The scattering length of the potential r²e^(−r) + 4e^(−2r) in the s wave, bounded by its Born series

In the continuum in three dimensions, H = −∇² + g v(r) (ħ = 1, mass ½), with v(r) = r²e^(−r) + 4e^(−2r). At zero energy and ℓ = 0 the radial function R approaches 1 − a/r. How tightly do N Born terms confine a at g = −0.12 and g = 5, and what changes with v multiplied by e^(−r)?

Bounds are rounded outwards (lower ones down, upper ones up), as is the limit on the eigenvalues x, but coefficients in formulas go to the nearest. Percentages, except shares of μ, come from the printed numbers.

Expand r R = Σ(−g)ⁿfₙ from the free solution f₀ = r. Later orders are bounded and solve −fₙ₊₁″ = v fₙ with fₙ₊₁(0) = 0. Then a = m₀g − m₁g² + m₂g³ − …, with mₙ = fₙ₊₁(∞).

v f₀ = r³e^(−r) + 4r e^(−2r)
f₁ = 25 − (24 + 18r + 6r² + r³)e^(−r) − (1 + r)e^(−2r)
m₀ = 25
v f₁ = 25r²e^(−r) + (100 − 24r² − 18r³ − 6r⁴ − r⁵)e^(−2r) − (96 + 72r + 25r² + 5r³)e^(−3r) − (4 + 4r)e^(−4r)
f₂ = 37877/324 − (150 + 100r + 25r²)e^(−r) + (115/8 + 477r/8 + 81r²/2 + 57r³/4 + 11r⁴/4 + r⁵/4)e^(−2r) + (1486/81 + 346r/27 + 35r²/9 + 5r³/9)e^(−3r) + (3/8 + r/4)e^(−4r)
m₁ = 37877/324 ≈ 116.9043
m₂ ≈ 578.8307, m₃ ≈ 2886.130, m₄ ≈ 14405.77, m₅ ≈ 71916.73, m₆ ≈ 359033.8

These are moments of a positive measure μ on the eigenvalues x of the Birman–Schwinger kernel K = √v (−∇²)⁻¹ √v, and a = ∫ g dμ/(1 + gx). Here Tr K = 7, which exceeds each x, so 0 < x < 1/0.142. For g > −0.142, Jensen's inequality for dμ shows that 25g/(1 + 37877g/8100) is below a for repulsion and above it for attraction. For x dμ it gives a ≤ 25g − (37877g²/324)/(1 + 4.95132g). For (1 − 0.142x)dμ, whose mean is (m₁ − 0.142m₂)/(m₀ − 0.142m₁) ≈ 4.13239, it gives a ≥ 20.3281g/(1 + 4.13239g) + 4.67190g/(1 + 500g/71). With m₀m₂ − m₁² ≈ 804.15, m₀m₃ − m₁m₂ ≈ 4485.4 and m₁m₃ − m₂² ≈ 2356.1, the two-point Gauss rule sharpens the first formula to (25g + 22.5425g²)/(1 + 5.57787g + 2.92987g²). Decimals are shown rounded, while these formulas, the Born sums and the bounds use unrounded ones. The tables use such rules for N moments, fixing nodes at the ends of the range as needed (Radau, Lobatto), and gaps are relative to a as found by direct integration.

At g = −0.12 the sector has no bound state, since 0.12 < 0.142:
N | Born sum | lower | upper | gap
1 | −3.000 | −19.4 | −3.00 | 229%
2 | −4.683 | −13.87 | −6.83 | 98%
3 | −5.684 | −8.46 | −7.147 | 18%
4 | −6.282 | −7.31 | −7.17559 | 1.9%
5 | −6.641 | −7.1793 | −7.176181 | 0.043%
6 | −6.855 | −7.176298 | −7.17620038 | 0.0014%
Direct integration (uncertified) gives −7.17620062, so the four-term sum misses by 12% and the Gauss rule by 0.0085%.

At g = 5 the series diverges, its radius being below m₀/m₁ ≈ 0.2139:
N | Born sum | lower | upper | gap
1 | 125.0 | 3.45 | 125 | 1690%
2 | −2798 | 5.12 | 44.3 | 545%
3 | 69560 | 5.33 | 11.53 | 86%
4 | −1734000 | 6.74 | 11.00 | 59%
5 | 4.328×10⁷ | 6.76 | 7.55 | 11%
6 | −1.080×10⁹ | 7.133 | 7.52 | 5.4%
7 | 2.697×10¹⁰ | 7.135 | 7.214 | 1.1%
Direct integration (uncertified) gives 7.189, so the upper bound has 89% of the slack at N = 4.

With v multiplied by e^(−r):
v f₀ = r³e^(−2r) + 4r e^(−3r)
f₁ = 113/108 − (3/4 + 9r/8 + 3r²/4 + r³/4)e^(−2r) − (8/27 + 4r/9)e^(−3r)
m₀ = 113/108 ≈ 1.046296
m₁ ≈ 0.4963569, m₂ ≈ 0.2600396, m₃ ≈ 0.1386223
Now Tr K = 59/72 ≈ 0.81944 and Tr K² = 15828119/51840000 ≈ 0.30533, so 0 < x < 1/1.8. For g > −1.8, 0.229197g/(1 + 0.185050g) + 0.817099g/(1 + 5g/9) ≤ a ≤ 113g/108 − 0.496357g²/(1 + 0.523896g). At g = −0.12 that is −0.13318388 ≤ a ≤ −0.13318258, around the integrated −0.1331831602, a gap of 0.00098% instead of 18%. The Gauss rule (113g/108 + 0.153503g²)/(1 + 0.621105g + 0.0461153g²) gives a ≤ −0.1331831584. Numerically, the largest x is 1/1.867 instead of 1/0.2003, and its share of μ 86% instead of 93%.